2 particles with the Coulomb repulsion 1/r in a periodic 3D cell

2 identical classical particles lie in a periodic cell of volume 2, which is a 2 : 2 : 1 box. They and their images interact by v(r) = 1/r, in a uniform neutralizing background. Enclose e₀, the least value of the energy per particle e.

Bounds, including those on the frustration, are rounded outwards (lower ones down, upper ones up). Gaps come from the printed bounds.

The edges are 1.587, 1.587, 0.794, and the wave exp(2πik·x) with indices (n₁ n₂ n₃) has k² = q/2.52, where q = n₁² + n₂² + 4n₃². Take Ewald's split v = s + w with s = erfc(√π r)/r, and let a hat denote the Fourier transform. Then e = b + ½ Σ s(r) + ½ Σ m ŵ(k). The first sum is over a particle's partners and images, averaged over particles, and the second over k ≠ 0, with m = |Σ exp(2πik·x)|²/4. The constant is b = [−ŝ(0) − w(0)]/2 = −1.5. Both sums are nonnegative, and a particle's own images give 0.0589, so e₀ ≥ −1.4411.

A Bravais lattice fits if its reciprocal basis has integer indices with determinant ±2. The best found are:
basis | q | first three r (partners) | ½ Σ s | ½ Σ m ŵ | e, at most
(1 −1 0) (1 1 0) (1 0 1) | 2, 2, 5 | 0.794 (2), 1.191 (8), 1.587 (6) | 0.0685698 | 0.0702869 | −1.3611433
(1 1 0) (1 −1 0) (0 0 1) | 2, 2, 4 | 0.794 (2), 1.122 (4), 1.375 (8) | 0.06931 | 0.07071 | −1.35998
(1 0 0) (0 2 0) (0 1 1) | 1, 4, 5 | 0.794 (2), 0.887 (4), 1.431 (4) | 0.1183 | 0.2349 | −1.146
(1 0 0) (0 2 0) (0 0 1) | 1, 4, 4 | 0.794 (4), 1.122 (4), 1.587 (6) | 0.1264 | 0.2360 | −1.137
None of 304 numerical descents beats the first.

Following Delsarte and Yudin, move a function g(x) = Σ g_k cos(2πk·x)/2 from the first sum to the second. Both stay nonnegative if g lies below s summed over images and g_k ≥ −ŵ(k), and the bound rises by [g₀ − g(0)]/2. Linear programs find g, and Taylor bounds on boxes prove the inequality. Gaps are relative to the 0.139 between b and the upper bound. Unused waves have g_k = 0, so their ½ Σ m ŵ is dropped, which is listed for the best trial on the same scale. The relaxed (dual) optimum can give an unused wave an impossible m ≤ −0.002, and the first with k² < 5.5 is named.
q up to | waves | lower bound | gap | dropped | violated | seconds
1 | 4 | −1.4315 | 51% | 51% | – | 0.1
2 | 8 | −1.36520 | 2.9% | 2.9% | – | 0.1
6 | 38 | −1.3611636 | 0.015% | under 0.1% | – | 0.1 (second of two passes)
9 | 70 | −1.3611447 | 0.0010% | under 0.1% | – | 0.1
So −1.3611447 ≤ e₀ ≤ −1.3611433. The smallest gaps also reflect the solver's tolerance, which tightens from row to row.

Some waves of the best certificate, with m averaged over those related by symmetry (uncertified; 0 means zero within the solvers' tolerance):
indices | number | q | k | ŵ | ŵ + g_k | m, relaxed | m, trial
(1 0 0) | 4 | 1 | 0.630 | 0.231 | 0.0010 | 0 | 0
(1 1 0) | 4 | 2 | 0.891 | 0.0331 | 0 | 1 | 1
(0 0 1) | 2 | 4 | 1.260 | 0.00137 | 0.00033 | 0 | 0
(2 0 0) | 4 | 4 | 1.260 | 0.00137 | 0 | 1 | 1
(1 0 1) | 8 | 5 | 1.409 | 0.000315 | 0 | 1 | 1
(2 1 0) | 8 | 5 | 1.409 | 0.000315 | 0.00019 | 0 | 0
(1 1 1) | 8 | 6 | 1.543 | 7.54×10⁻⁵ | 8.0×10⁻⁵ | 0 | 0
(2 0 1) | 8 | 8 | 1.782 | 4.67×10⁻⁶ | 7.8×10⁻⁵ | 0 | 0
(2 2 0) | 4 | 8 | 1.782 | 4.67×10⁻⁶ | 0 | 1 | 1

The infinite bcc crystal has e = −1.4442308. This cell provably frustrates it, by between 0.0830 and 0.0831 per particle.